The magnetization curve of the spin-(2, ½) Heisenberg two-leg ladder

Each cell n ∈ ℤ has spins aₙ and bₙ of lengths 2 and ½ (ħ = 1), and

H = H₀ − h Sᶻ_total, with H₀ = Σₙ [aₙ·aₙ₊₁ + bₙ·bₙ₊₁ + 1.5 aₙ·bₙ].

Bound M, the ground state's Sᶻ per cell, for h ≥ 0.

Bounds on energies, M and h are rounded outwards (lower ones down, upper ones up). Widths come from the printed bounds.

Let e(h) be the ground-state energy per cell. At h = 5.25, the translates of

K = a₁·a₂ + b₁·b₂ + 0.75 a₁·b₁ + 0.75 a₂·b₂ − 2.625 aᶻ₁ − 2.625 aᶻ₂ − 2.625 bᶻ₁ − 2.625 bᶻ₂

add up to H. The lowest sectors of K begin at −9.778 for total Sᶻ = 1 (16 states), −10.575 for 2 (12), −10.450 for 3 (8) and −9.388 for 4 (4). So e(5.25) ≥ −10.575.

Below, L ≤ e comes in the same way from clusters of up to seven spins, with optimized weights. These are separate certificates, which are not printed, and L(5.25) = −10.132 improves on the bound from K. A matrix-product state with ⟨H₀⟩ ≤ ε and magnetization m (both rounded safely) gives e ≤ U = ε − hm, rounded up. Reversing all spins shows that M ≥ 0 for h > 0. A ground state at h is a trial state at h′, so (h′ − h)M ≤ U(h) − L(h′), and the best h′ on each side gives the last column. A cluster certificate proves M = 2.5 for h > 9.277.

h | ε | m | U | L | proved M
0 | −6.8203 | 0 | −6.8203 | −7.066 | within ±0.29
0.75 | −6.7657 | 0.1328 | −6.8653 | −7.114 | 0 to 0.45
1.5 | −6.5691 | 0.3065 | −7.0288 | −7.248 | 0 to 0.63
2.25 | −6.2187 | 0.4931 | −7.3281 | −7.533 | 0.14 to 0.81
3 | −5.7098 | 0.6868 | −7.7702 | −7.967 | 0.34 to 0.99
3.75 | −5.0406 | 0.8851 | −8.3597 | −8.534 | 0.55 to 1.19
4.5 | −4.2099 | 1.0864 | −9.0987 | −9.25 | 0.75 to 1.38
5.25 | −3.2173 | 1.29 | −9.9898 | −10.132 | 0.98 to 1.58
6 | −2.0622 | 1.4953 | −11.034 | −11.171 | 1.20 to 1.76
6.75 | −0.7431 | 1.7022 | −12.2329 | −12.352 | 1.41 to 1.93
7.5 | 0.7455 | 1.9111 | −13.5877 | −13.676 | 1.64 to 2.10
8.25 | 2.4186 | 2.1235 | −15.1002 | −15.162 | 1.89 to 2.30
9 | 4.3682 | 2.3493 | −16.7755 | −16.822 | 2.15 to 2.47
9.75 | 5.75 | 2.5 | −18.625 | −18.625 | 2.5

The trial magnetization rises at every step of this grid until it saturates.

At h = 4.5, the rows 3 and 5.25 give (−7.967 + 9.0987)/1.5 ≤ M ≤ (−9.0987 + 10.132)/0.75. That interval depends on the cluster (a run of sites in the order a₁, b₁, a₂, …) as follows.

best of up to three clusters of each length, by the sum of both L | L(3) | L(5.25) | M(4.5) | width, as a part of saturation | time
a₁…b₂ | −8.653 | −10.575 | 0.29 to 1.97 | 67% | 0.05 s
a₁…a₃ | −8.131 | −10.243 | 0.64 to 1.53 | 36% | 0.3 s
a₁…b₃ | −8.055 | −10.229 | 0.69 to 1.51 | 33% | 0.6 s
first table (up to 7 spins) | −7.967 | −10.132 | 0.75 to 1.38 | 25% | 3 s

The rounded table can't prove an exactly flat plateau, but it limits how wide one can be. A state of magnetization M has ⟨H₀⟩ ≥ L + hM for every row of the first table. To be a ground state it must lie at or below every trial energy, which is possible only between the fields listed here for chosen values of M.

M | ⟨H₀⟩ ≥ | lowest h | highest h
1/2 | −6.408 | (−6.408 + 6.7657)/(0.5 − 0.1328) ≥ 0.97 | (−5.0406 + 6.408)/(0.8851 − 0.5) ≤ 3.56
3/2 | −2.171 | (−2.171 + 3.2173)/(1.5 − 1.29) ≥ 4.98 | (−0.7431 + 2.171)/(1.7022 − 1.5) ≤ 7.07